One electron on the bare nuclei of C₃H₄O₂ (SMILES O=CCC=O)

The 9 nuclei of C₃H₄O₂ are fixed by this idealized Z-matrix, in bohr and degrees:
O1
C2 O1 2.3
C3 C2 2.85 O1 123
C4 C3 2.85 C2 113 O1 −140
O5 C4 2.3 C3 124 C2 −10
H6 C2 2.1 O1 121 C3 175
H7 C3 2.05 C2 109 O1 100
H8 C3 2.05 C2 109 O1 −20
H9 C4 2.1 C3 115 C2 175
One nonrelativistic electron in ℝ³ has H = −½Δ − Σ Zᵢ/rᵢ in atomic units. We enclose the deepest levels of this ion, C₃H₄O₂³⁷⁺.

Bounds are rounded outwards (lower ones down, upper ones up). Percentages come from the printed numbers.

Near a nucleus Z, the other 8 attract by Φ + U₁ + U₂ + …, where the multipole Uₗ has the angular mean square (Mₗrˡ)²/(2l+1), so M₁ is the field. Its 1s level should be near e = −Z²/2 − Φ. Distances are shown rounded, but all sums use them unrounded.
O1: Φ = 6/2.3 + 6/4.53 + 6/6.75 + 8/7.39 + 1/3.83 + 1/5.62 + 1/4.82 + 1/8.49 ≈ 6.668, so e ≈ −38.668. The fields, 1.1 from C2, 0.29 from C3, 0.15 from O5, 0.13 from C4 and 4 more, combine to M₁ = 1.78; M₂ = 0.580 and M₃ = 0.223.
C2: Φ = 8/2.3 + 6/2.85 + 6/4.75 + 8/5.31 + 1/2.1 + 2×1/4.02 + 1/6.63 ≈ 9.477, so e ≈ −27.477. The fields, 1.5 from O1, 0.74 from C3, 0.28 from O5, 0.27 from C4 and 4 more, combine to M₁ = 0.858; M₂ = 0.749 and M₃ = 0.360.
C3: Φ = 8/4.53 + 2×6/2.85 + 8/4.55 + 1/4.21 + 2×1/2.05 + 1/4.19 ≈ 9.183, so e ≈ −27.183. The fields, 0.74 from C2, 0.74 from C4, 0.39 from O1, 0.39 from O5 and 4 more, combine to M₁ = 1.02; M₂ = 0.275 and M₃ = 0.240.
C4: Φ = 8/6.75 + 6/4.75 + 6/2.85 + 8/2.3 + 1/5.22 + 2×1/3.99 + 1/2.1 ≈ 9.200, so e ≈ −27.200. The fields, 1.5 from O5, 0.74 from C3, 0.27 from C2, 0.23 from H9 and 4 more, combine to M₁ = 1.30; M₂ = 0.690 and M₃ = 0.364.
O5: Φ = 8/7.39 + 6/5.31 + 6/4.55 + 6/2.3 + 1/4.96 + 1/5.73 + 1/5.92 + 1/3.83 ≈ 6.945, so e ≈ −38.945. The fields, 1.1 from C4, 0.29 from C3, 0.21 from C2, 0.15 from O1 and 4 more, combine to M₁ = 1.73; M₂ = 0.543 and M₃ = 0.217.

Cutting space into disjoint balls and their exterior, with Neumann conditions, lowers every level. For a nucleus alone in a ball of radius d, the slopes of hydrogen's regular s and p solutions at Zd give floors, in units of Z²: O (d = 1.1) has its first two levels above −0.501×64 and −0.151×64; C (d = 0.9) has its first two levels above −0.504×36 and −0.183×36; H (d = 0.6) has no level under −2.557. In C2's ball the others attract by at most Σ Z/(distance − 0.9) ≈ 8/1.4 + 6/1.95 + 6/3.85 + 8/4.41 + 1/1.2 + 2×1/3.12 + 1/5.73, which rounds up to 13.9. The exterior's potential is harmonic, so it is lowest on some ball's surface. For each ball, here are that attraction, the floors under its first two levels, and the floor under the potential on its surface.
ball | others | first | second | surface
O1 | 10.1 | −42.2 | −19.8 | −17.4
C2 | 13.9 | −32.1 | −20.5 | −20.6
C3 | 12.9 | −31.1 | −19.5 | −19.6
C4 | 13.5 | −31.7 | −20.1 | −20.2
O5 | 10.5 | −42.6 | −20.2 | −17.8
H6 (the worst H) | 11.9 | −14.5 | – | −13.6
So at most 5 levels lie under ρ = −20.6, set by C2's surface, and the ground energy is at least −42.6, against −722 for the united atom.

With that count, Temple's lower bound lies about σ²/(−20.6 − e) under the energy of a trial function with variance σ². A plain 1s has σ² ≈ M₁²/Z² + 9M₂²/2Z⁴ + 45M₃²/Z⁶. The factor 1 + Σ Uₗ(1/(lZ²) + r/((l+1)Z)), over l ≤ L, cancels those multipoles and gains about 9M₁²/4Z⁴ + 15M₂²/2Z⁶ + 525M₃²/8Z⁸.
O1: σ² ≈ 1.78²/64 + 0.580²/910 + 0.223²/5825 ≈ 0.050, and with every remainder bounded it is at most 0.050, costing 0.050/18.1 = 0.0028. Polarizing gains 0.0017 + 9.6×10⁻⁶ + 1.9×10⁻⁷, and leaves σ² ≤ 0.00053, 3.8×10⁻⁵, 2.6×10⁻⁵ for L = 1, 2, 3.
C2: σ² ≈ 0.858²/36 + 0.749²/288 + 0.360²/1037 ≈ 0.023, and with every remainder bounded it is at most 0.023, costing 0.023/6.88 = 0.0033. Polarizing gains 0.0013 + 9.0×10⁻⁵ + 5.1×10⁻⁶, and leaves σ² ≤ 0.0023, 0.00023, 5.1×10⁻⁵ for L = 1, 2, 3.
C3: σ² ≈ 1.02²/36 + 0.275²/288 + 0.240²/1037 ≈ 0.029, and with every remainder bounded it is at most 0.030, costing 0.030/6.58 = 0.0046. Polarizing gains 0.0018 + 1.2×10⁻⁵ + 2.3×10⁻⁶, and leaves σ² ≤ 0.00039, 0.00011, 3.8×10⁻⁵ for L = 1, 2, 3.
C4: σ² ≈ 1.30²/36 + 0.690²/288 + 0.364²/1037 ≈ 0.049, and with every remainder bounded it is at most 0.050, costing 0.050/6.60 = 0.0076. Polarizing gains 0.0029 + 7.7×10⁻⁵ + 5.2×10⁻⁶, and leaves σ² ≤ 0.0022, 0.00031, 0.00013 for L = 1, 2, 3.
O5: σ² ≈ 1.73²/64 + 0.543²/910 + 0.217²/5825 ≈ 0.047, and with every remainder bounded it is at most 0.048, costing 0.048/18.3 = 0.0026. Polarizing gains 0.0016 + 8.4×10⁻⁶ + 1.8×10⁻⁷, and leaves σ² ≤ 0.00046, 3.4×10⁻⁵, 2.3×10⁻⁵ for L = 1, 2, 3.

Lehmann's method treats the 5 functions together: if (H−λ)(H−ρ) is negative on the span of m of them, m levels lie between λ and ρ. Terms between sites are bounded by Cauchy–Schwarz. This and Ritz's upper bounds take 0.5 s of interval arithmetic. The table has each level's enclosure without polarization, its widths before rounding as L grows, and the best enclosure.
level | near | L=0 | widths at L=1, 2, 3 | best | width/Φ
1 | O5 | [−38.9472, −38.9446] | 2×10⁻⁵, 2×10⁻⁶, 1×10⁻⁶ | [−38.946272, −38.946270] | 3×10⁻⁵%
2 | O1 | [−38.6709, −38.6681] | 3×10⁻⁵, 2×10⁻⁶, 1×10⁻⁶ | [−38.669858, −38.669856] | 3×10⁻⁵%
3 | C2 | [−27.4800, −27.4766] | 0.0003, 3×10⁻⁵, 9×10⁻⁶ | [−27.478006, −27.477996] | 0.0001%
4 | C4 | [−27.2077, −27.2000] | 0.0003, 6×10⁻⁵, 3×10⁻⁵ | [−27.20315, −27.20311] | 0.0004%
5 | C3 | [−27.1876, −27.1830] | 7×10⁻⁵, 3×10⁻⁵, 2×10⁻⁵ | [−27.18489, −27.18487] | 0.0002%

The O levels spread over at least 0.276, from O5 up to O1. The C levels spread over at least 0.293, from C2 up to C3. To more digits C4's e is in [−27.2000763, −27.2000762], so level 4 lies between 0.00303 and 0.00308 below it. The balls' −42.6 was 9.4% too low.